Three proposed lower bounds for BLi⁷⁺ at R = 0.66

In atomic units and in the continuum, h = −∇²/2 − 5/r₁ − 3/r₂, with the centres fixed 0.66 apart. E is its lowest level.
Test these claims.
(a) Give the centres 1/2 and 1/2 of the kinetic energy: E ≥ −(25/2)/(1/2) − (9/2)/(1/2).
(b) By Teller's theorem the total energy, with the repulsion 15/0.66, is at least that of the separated parts, so E ≥ −25/2 − 15/0.66.
(c) Each centre binds the electron by at most its own 1s energy, so E ≥ −25/2 − 9/2.

Final and intermediate bounds are rounded outwards (lower ones down, upper ones up) unless marked otherwise, with their coefficients and those of P rounded in the safe direction. Gaps come from the printed bounds.

1. A bound that holds. Put ξ = (r₁ + r₂)/0.66, η = (r₂ − r₁)/0.66, x = (1 − η)/2 and ψ = (ξ + c)^σ·e^(βη − pξ)P(x), with σ = 5.28/(2p) − 1. Then hψ/ψ + 2p²/0.66² = (GP/P − f)/(2r₁r₂), where y = 1/(ξ + c),
f = σ[2pc + σ + 1 − 2(p(c² − 1) + cσ)y + (σ − 1)(c² − 1)y²] and GP = x(1 − x)(4(p² − β²)P + 4βP′ − P″) + (1 − 2x)((2β − 1.32)P − P′).
By Barta's inequality, P > 0 and GP ≥ P·max f prove that h is at least −2p²/R², with R the distance between the centres. P comes from the power series, and a polynomial is nonnegative on [0, 1] if its coefficients' running sums are.
At p = 1.96, σ = 5.28/3.92 − 1 ≈ 0.34694, and c = 0.9 gives f ≤ 1.692 + 0.042y + 0.044y² ≤ 1.727 for 0 < y ≤ 1/1.9.
With β = 1.2, P = 1 − 0.65x + 0.86x² + 0.17x³ + 0.54x⁴ + 0.46x⁵ + 0.46x⁶ has GP − 1.727P = 0.003 + 0.00695x + 0.00302x² + 0.130074x³ − 0.124996x⁴ + 0.002348x⁵ + 19.468268x⁶ − 14.2416x⁷ − 4.418944x⁸, with running sums 0.003, 0.00995, 0.01297, 0.143044, 0.018048, 0.020396, 19.488664, 5.247064, 0.82812.
So E ≥ −2·1.96²/0.66² ≥ −17.639.

2. A trial state. Take e^(−1.8ξ)Y with Y = 1 + η + 1.2η² + 0.6η³. The volume element is (ξ² − η²)dξ dη. So for charges Z₁ and Z₂ and a decay rate w in ξ, ⟨h⟩ = 2⟨w²(ξ² − 1) + (1 − η²)Y′²/Y² − R(Z₁ + Z₂)ξ − R(Z₁ − Z₂)η⟩/(R²⟨ξ² − η²⟩), with separate averages over ξ and η. The weight e^(−3.6ξ) on ξ > 1 gives ⟨ξ⟩ = 23/18 and ⟨ξ²⟩ = 277/162. Also
Y² = 1 + 2η + 3.4η² + 3.6η³ + 2.64η⁴ + 1.44η⁵ + 0.36η⁶ and (1 − η²)Y′² = 1 + 4.8η + 8.36η² + 3.84η³ − 6.12η⁴ − 8.64η⁵ − 3.24η⁶.
The weight Y² has mean 7121/2625 on |η| < 1, and gives ⟨η⟩ = 4180/7121, ⟨η²⟩ = 3755/7121 and ⟨(1 − η²)Y′²/Y²⟩ = 5512/7121. So
⟨h⟩ ≈ 2(1.8²·0.70988 + 0.774049 − 5.28·1.27778 − 1.32·0.586996)/(0.66²(1.70988 − 0.527314)), and ⟨h⟩ ≤ −17.267.

3. The claims.
(a) comes to −34, and is sound. The best share for the first is 5/8, which gives −32.
(b) comes to −35.227 (rounded up). That's true, as E ≥ −17.639, but the argument fails. Teller's theorem is about the Thomas–Fermi functional, not the Schrödinger equation.
(c) comes to −17, and is false: the trial state lies at least 0.267 below it. Each 1s energy uses the whole kinetic energy, and h has it only once.

Result: −17.639 ≤ E ≤ −17.267. Relative to the trial state's total binding, 17.267, the gaps are 2.2% (local energy) and 96.9% (claim (a)).